Free energy of the lattice gas with at most three particles to a bond on the kagome lattice

The infinite kagome lattice has sites A, B and C in each cell (x,y). The bonds are A–B, A–B(−1,0), A–C, A–C(0,−1), B–C, B–C(1,−1) and their translates, where a bare letter means cell 0. Each site holds n = 0 to 3 particles, and cᵢⱼ is 1 if nᵢ + nⱼ > 3 and otherwise 0. The Boltzmann weight has a factor (1 − cᵢⱼ) for each bond and 8^nᵢ for each site. Z sums these weights on a box of N sites with free boundaries. Bound p = lim (ln Z)/N, which is −βf per site.

Bounds are rounded outwards (lower ones down, upper ones up). Gaps and percentages come from the printed numbers.

Give the states 0, 1, 2, 3 independent probabilities (1, 0, 0, 0) on A and B; (1/398, 5/398, 22/199, 174/199) on C, which breaks no exclusion. By Gibbs–Bogoliubov, p is at least any state's entropy plus its mean log weight, here 0.14363 + 0.95226 ln 8, so p ≥ 2.1237.

Order the sites by y, then x, then letter, and write the weight as a product of one factor W per site, which depends on that site and on a few earlier ones, its shield. Summing over the last site turns its W into a number R(shield), and so on backwards, so each site multiplies Z by between min R and max R. Moving a positive factor from some sites in one W to their translates in another leaves p unchanged, and can make R more even. Each site is numbered 0, and its shield 1, 2, … is the first k of its list.
A: B(−1,0), C(0,−1), C(1,−1), C(−1,0), C(2,−1)
B: A, C(1,−1), C(2,−1), C(−1,0), C(3,−1)
C: B, A, C(−1,0), C(2,−1), C(−2,0)
States that break an exclusion within the shield cannot occur, and are left out.

With nothing moved, only the sites that interact with site 0 matter.
A: With the exclusion already obeyed on 1–2, W = (1 − c₀₁)(1 − c₀₂) · 8^n₀, so R(00) = 1 + 8 + 64 + 512 = 585, R(01) = R(10) = R(11) = 1 + 8 + 64 = 73, R(03) = R(30) = 1, and otherwise R = 9.
B: W = (1 − c₀₁)(1 − c₀₂) · 8^n₀, so R(00) = 1 + 8 + 64 + 512 = 585, R(01) = R(10) = R(11) = 1 + 8 + 64 = 73, R(02) = R(12) = R(20) = R(21) = R(22) = 1 + 8 = 9, and otherwise R = 1.
C: With the exclusion already obeyed on 1–2, W = (1 − c₀₁)(1 − c₀₂) · 8^n₀, so R(00) = 1 + 8 + 64 + 512 = 585, R(01) = R(10) = R(11) = 1 + 8 + 64 = 73, R(03) = R(30) = 1, and otherwise R = 9.
Hence 1 × 1 × 1 ≤ e^(3p) ≤ 585 × 585 × 585, and 0.000 ≤ p ≤ 6.372.

At k = 2, move factors from 1 of A to 0 of B; 2 of A to 0 of C; 1 of B to 0 of A; 2 of B to 0 of C; 2 of C to 0 of A and 1 of C to 0 of B.
A: With the exclusion already obeyed on 1–2, W = (1 − c₀₁)(1 − c₀₂) · 8^n₀ · (7/5)^(−n₀² + n₁² + n₂²) · (9/10)^(n₀²), so R(00) = 1 + 5.14 + 10.93 + 9.60 = 26.67, R(01) = R(10) = 1.40 + 7.20 + 15.30 = 23.90, R(02) = R(20) = 3.84 + 19.76 = 23.60, R(03) = R(30) = 20.66, R(11) = 1.96 + 10.08 + 21.42 = 33.46, R(12) = R(21) = 5.38 + 27.66 = 33.04.
B: W = (1 − c₀₁)(1 − c₀₂) · 8^n₀ · (5/7)^(2n₀²) · (10/9)^(n₁² + n₂²), so R(00) = 10.62, R(01) = R(10) = 10.46, R(02) = R(20) = 7.745, R(03) = R(30) = 2.581, R(11) = 11.63, R(12) = R(21) = 8.606, R(13) = R(31) = 2.868, R(22) = 2.32 + 9.48 = 11.80, R(23) = R(32) = 3.934, R(33) = 6.662.
C: With the exclusion already obeyed on 1–2, W = (1 − c₀₁)(1 − c₀₂) · 8^n₀ · (5/7)^(n₀² − n₁² − n₂²) · (9/10)^(n₀²), so R(00) = 1 + 5.14 + 10.93 + 9.60 = 26.67, R(01) = R(10) = 1.40 + 7.20 + 15.30 = 23.90, R(02) = R(20) = 3.84 + 19.76 = 23.60, R(03) = R(30) = 20.66, R(11) = 1.96 + 10.08 + 21.42 = 33.46, R(12) = R(21) = 5.38 + 27.66 = 33.04.
Hence, rounding outwards, 20.66 × 2.581 × 20.66 ≤ e^(3p) ≤ 33.47 × 11.81 × 33.47, and 2.334 ≤ p ≤ 3.164.

Next, arbitrary moved factors are optimized for each side separately, the lower one by a local search. The upper bound is then the Markov entropy decomposition, which replaces the entropy per site by that of a site given its shield. Gaps are relative to Δ ≈ 3.06, the midpoint of the best bounds.
k | shield states | p ≥ | p ≤ | gap/Δ | time
2 | 36 | 3.039 | 3.105 | 2.2% | 0.2 s
3 | 144 | 3.045 | 3.075 | 0.98% | 0.3 s
4 | 536 | 3.045 | 3.073 | 0.92% | 1 s
5 | 2,144 | 3.052 | 3.069 | 0.56% | 4 s

Adding C(1,−1) for A, C(2,−1) for B and C(−1,0) for C at k = 3 divides the gap by 2.2, while adding C(−1,0) for A, C(−1,0) for B and C(2,−1) for C at k = 4 removes 6.7% of it. The Bethe approximation, 3.1395, lies 2.3% of Δ above the best upper bound. At k = 4, the upper bound is 6.372 with nothing moved, 3.114 with one-site factors and 3.073 with pairs, as with all factors.

The local distribution that attains the k = 5 upper bound has, uncertified, ⟨nᵢ⟩ = 1.201, against 0.952 in the product state. With the weight 8^(nᵢ) changed to w^(nᵢ), w = 20/3 gives p ≤ 2.851 and w = 48/5 gives p ≤ 3.289. As p is convex in ln w, with slope ⟨nᵢ⟩, chords to p ≥ 3.052 prove 1.10 ≤ ⟨nᵢ⟩ ≤ 1.30, averaged over sites. For the entropy s = p − ⟨nᵢ⟩ ln(8) that means 0.34 ≤ s ≤ 0.79, out of ln 4 = 1.386.